Relaxation rate of a birth–death process with pairwise autocatalysis

A count n = 0, 1, 2, … rises by one at rate b(n) = 3 + 0.5n(n − 1) (inflow + pairwise autocatalysis) and falls by one at rate d(n) = n(n − 1) + 3 min(n, 3) (pairwise competition + service). Bound the generator's gap Δ, with no cut-off on n.

Bounds are rounded outwards (lower ones down, upper ones up), and the constant B in Hardy's inequality is rounded up. Percentages come from the printed bounds.

For any observable f, the differences f(n+1) − f(n) decay under a tridiagonal matrix whose row n is −d(n), a(n) = b(n) + d(n+1), −b(n+1). Constants drop out, so its lowest level is Δ. A positive trial vector with successive ratios v(n) gives Chen's Barta-type bound Δ ≥ inf κ(n), κ = a(n) − d(n)/v(n−1) − b(n+1)v(n).
With v = 1, κ = n for n ≥ 3, and runs 3, 4, 5, 3, 4, 5, …. Its least value is at n = 0, so Δ ≥ 3.

From π(n+1)/π(n) = b(n)/d(n+1), the equilibrium π runs 0.397, 0.397, 0.149, 0.040, 0.011, 0.0035, …, with median 1. Hardy's inequality gives Δ ≥ 1/(4B), where B is the largest product of a tail's probability and the resistance Σ1/(πb) between it and the median. From the unrounded π, the largest on each side are 1/b(0) = 1/3 for n = 0 and 0.205 × 0.839 for n ≥ 2. So Δ ≥ 1/(4 × 0.334) ≥ 0.748.

To force κ ≥ x, take p(n) = b(n+1)v(n) from the pivots p(n) = a(n) − x − b(n)d(n)/p(n−1):
n | b | d | a | p at x = 3.68, rounded down | at 3.69, up
0 | 3 | 0 | 6 | 2.32 | 2.31
1 | 3 | 3 | 11 | 3.44 | 3.414
2 | 4 | 8 | 19 | 6.017 | 5.937
3 | 6 | 15 | 27 | 8.362 | 8.151
4 | 9 | 21 | 38 | 11.71 | 11.13
5 | 13 | 29 | 52 | 16.12 | 14.44
6 | 18 | 39 | 69 | 21.77 | 16.7
7 | 24 | 51 | 89 | 29.09 | 12.02
8 | 31 | 65 | 112 | 39.05 | −59.32
9 | 39 | 81 | 138 | – | –
As p(8) ≥ b(9), continue with v = 1. Then κ(9 + j) − 3.68 ≥ j + 5.32 ≥ 0, so Δ ≥ 3.68. The pivot −59.32 shows that a finite block has a level at or below 3.69, so Δ ≤ 3.69.

The same two tests, with x optimized:
pivots kept | tail v | Δ ≥ | Δ ≤ | width over the best upper bound | seconds
2 | 11/10 | 3.28 | 4.60 | 36% | 0.02
5 | 1 | 3.656 | 3.79 | 3.6% | 0.01
7 | 1 | 3.6748 | 3.706 | 0.85% | 0.01
9 | 1 | 3.6804 | 3.6872 | 0.18% | 0.01
11 | 1 | 3.68168 | 3.6831 | 0.039% | 0.02
14 | 1 | 3.68194 | 3.68209 | 0.0041% | 0.02
16 | 1 | 3.68196 | 3.68200 | 0.0011% | 0.02

So 3.68196 ≤ Δ ≤ 3.68200, a width of 0.0011% of the upper bound. Hardy reaches 20% of that bound, and v = 1 reaches 81%. The test function n has ⟨b⟩/Var n ≈ 3.41/0.911, about 1.02 times that bound (uncertified).